Moment hierarchy for the transverse-field Ising ferromagnet on the sodalite net, h = 3

Spins 1/2 with Pauli matrices X, Y, Z sit on the infinite sodalite net (the edges of packed truncated octahedra). Its 3D cell has six sites (A1 to A6), and A5(0,0,−1) is A5 shifted by (0,0,−1) cells. Each cell's twelve bonds are equivalent, with J = −1: A1–A2, A1–A3, A1–A4, A1–A5(0,0,−1), A2–A3(−1,0,0), A2–A5, A2–A6, A3–A4(0,−1,0), A3–A6(0,−1,−1), A4–A5(1,1,0), A4–A6, A5–A6(0,−1,0).
H = Σ J ZᵢZⱼ − h Σ Xᵢ counts each bond once, with h = 3. Bound the ground-state energy per site, e.

Bounds and proved ranges are rounded outwards (lower ends down, upper ends up), and a tiny safety margin can shift even round values. Gaps and percentages come from the printed numbers.

Let z be the mean of ⟨ZZ⟩ over the bonds and x that of ⟨X⟩ over the sites. Then e = −2z − 3x. Squares give a first bound. Products are symmetrized, so that anticommuting strings cancel, and a string outside H is bounded by ±1.
Call A1 site 0 and A2, A3, A4, A5(0,0,−1) sites 1 to 4, with T₁ = Z₀Z₁+Z₀Z₂+Z₀Z₃+Z₀Z₄ and T₂ = X₀. For V = −1.2 + 0.17 T₁ + T₂,
  0 ≤ V² = 1.44 − 0.408 T₁ − 2.4 T₂ + 0.0289 T₁² + 0.34 T₁T₂ + T₂².
On average T₁ = 4z, T₂ = x, T₁² ≤ 16, T₁T₂ = 0 and T₂² = 1, so −1.632 z − 2.4 x ≥ −2.9024.
Multiplying by 1.225 gives e ≥ −3.55544 + R, with the remainder R = −0.0008 z − 0.06 x. Since z ≤ 1 and x ≤ 1, R ≥ −0.0608. So e ≥ −3.6163.

Any state bounds e from above. These repeat a unit along the given cell vectors, perhaps with commuting or disjoint gates on top, so that interval arithmetic can evaluate them on the infinite lattice.
optimized unit | repeated by | e ≤
six unentangled spins | (1,0,0) (0,1,0) (0,0,1) | −3.125 + 10⁻⁶
six spins with 12 commuting gates exp(−iθSᶻSᶻ), one a bond, in local axes | (1,0,0) (0,1,0) (0,0,1) | −3.1802
two 12-site clusters | (1,2,1) (1,0,1) (1,0,−1) | −3.1586
one 12-site cluster joined by three 4-site gates | (1,1,0) (1,0,1) (0,1,1) | −3.1866

The matrix ⟨P†Q⟩ over any list of operators is positive semidefinite in every state. A ground state averaged over symmetries keeps its energy, so entries can be equated under translations and 48 point operations, and many vanish or coincide by spin symmetries and time reversal. Optimizing over the remaining entries, or moments, is a semidefinite program, whose dual certificate is verified in interval arithmetic. The list is centred on A1, with 1 included, and reach is the sum of an operator's sites' distances from the centre, in bonds. For example, with A1, A2, A3, A4 as sites 0 to 3, the matrix's real part includes
P \ Q | Z₀ | Z₁ | Z₂ | Z₃ | iY₀
Z₀ | 1 | z | z | z | x
Z₁ | z | 1 | ⟨Z₁Z₂⟩ | ⟨Z₁Z₃⟩ | 0
Z₂ | z | ⟨Z₁Z₂⟩ | 1 | ⟨Z₁Z₂⟩ | 0
Z₃ | z | ⟨Z₁Z₃⟩ | ⟨Z₁Z₂⟩ | 1 | 0
iY₀ | x | 0 | 0 | 0 | 1

rung | operators added (how many) | moments | e ≥ | relative gap to −3.1866 | uncertified z, x | seconds
1 | X, Y, Z to reach 1 (15); H's own bond strings to reach 1 (4) | 12 | −3.3287 | 4.5% | 0.44, 0.82 | <0.1
2 | X, Y, Z to reach 3 (105); H's own bond strings to reach 5 (44) | 165 | −3.2290 | 1.3% | 0.39, 0.82 | <0.1
3 | other Pauli strings on bonds to reach 1 (32) | 277 | −3.2120 | 0.80% | 0.35, 0.84 | 0.1
4 | products of spins two steps apart to reach 2 (144) | 778 | −3.2069 | 0.64% | 0.34, 0.84 | 0.6
5 | three-spin products to reach 2 (162) | 1297 | −3.2054 | 0.59% | 0.33, 0.85 | 2
6 | X, Y, Z to reach 5 (363); other Pauli strings on bonds to reach 3 (128) | 4291 | −3.1964 | 0.31% | 0.33, 0.85 | 19
Three-spin products live on connected triples.

Starting from rung 5's −3.2054, each group of operators is either dropped or extended by one shell, and the extensions' gains were used to choose rung 6:
operators | e ≥ if dropped | next reach (how many) | moments | e ≥ if extended
X, Y, Z | −3.2200 | 4 (207) | 2282 | −3.1998
H's own bond strings | −3.2056 | 7 (96) | 1855 | −3.2054
other Pauli strings on bonds | −3.2064 | 3 (128) | 1806 | −3.2039
products of spins two steps apart | −3.2072 | not run | – | –
three-spin products | −3.2069 | 3 (486) | 2553 | −3.2030
Dropping X, Y, Z costs most, 0.0146 or 78% of that rung's gap. Of the extensions that were run, that of X, Y, Z gains most, 0.0056 or 30% of that rung's gap. Adding other Pauli strings on bonds gained 0.017 at first, but only 0.001 of that is lost by dropping them now.

Rung 6 raises the −3.6163 worked out above to −3.1964, with a separate certificate that isn't printed. So −3.1964 ≤ e ≤ −3.1866, which is 0.0616 to 0.0714 below the unentangled state's −3.125. Quantum Monte Carlo on 1296 sites at temperature 1/10 gives an uncertified −3.1900 ± 0.0009. Minimizing and maximizing a mean under rung 5 and e ≤ −3.1866 bounds it too.
symmetry-averaged mean | rung 6, uncertified | best trial state | proved range
z | 0.326 | 0.335 | 0.184 to 0.485
x | 0.848 | 0.839 | 0.739 to 0.940
ZZ on A1–A6 (2 steps) | 0.259 | not run | 0.081 to 0.452
ZZ on A1–A5 (2 steps) | 0.238 | not run | 0.062 to 0.439
ZZ on A1–A6(1,0,0) (3 steps) | 0.223 | not run | 0.031 to 0.439
ZZ on A1–A5(1,0,0) (3 steps) | 0.222 | not run | 0.037 to 0.437
ZZ on A1–A2(0,1,0) (4 steps) | 0.213 | not run | not run

At other values of h, rung 5 and a state with commuting gates, its repeating unit and angles chosen afresh for each row, give these bounds, beside the rung's uncertified means:
h | e ≥ | e ≤ | relative gap | z | x | ZZ on A1–A6
0 | −2.0001 | −1.9999 | 0.010% | 1.00 | 0.00 | 1.00
1 | −2.1259 | −2.1256 | 0.014% | 0.94 | 0.25 | 0.94
2 | −2.5159 | −2.5104 | 0.22% | 0.72 | 0.53 | 0.71
4 | −4.1321 | −4.1204 | 0.28% | 0.14 | 0.96 | 0.06
5 | −5.1031 | −5.0976 | 0.11% | 0.11 | 0.98 | 0.03
7 | −7.0725 | −7.0705 | 0.028% | 0.07 | 0.99 | 0.02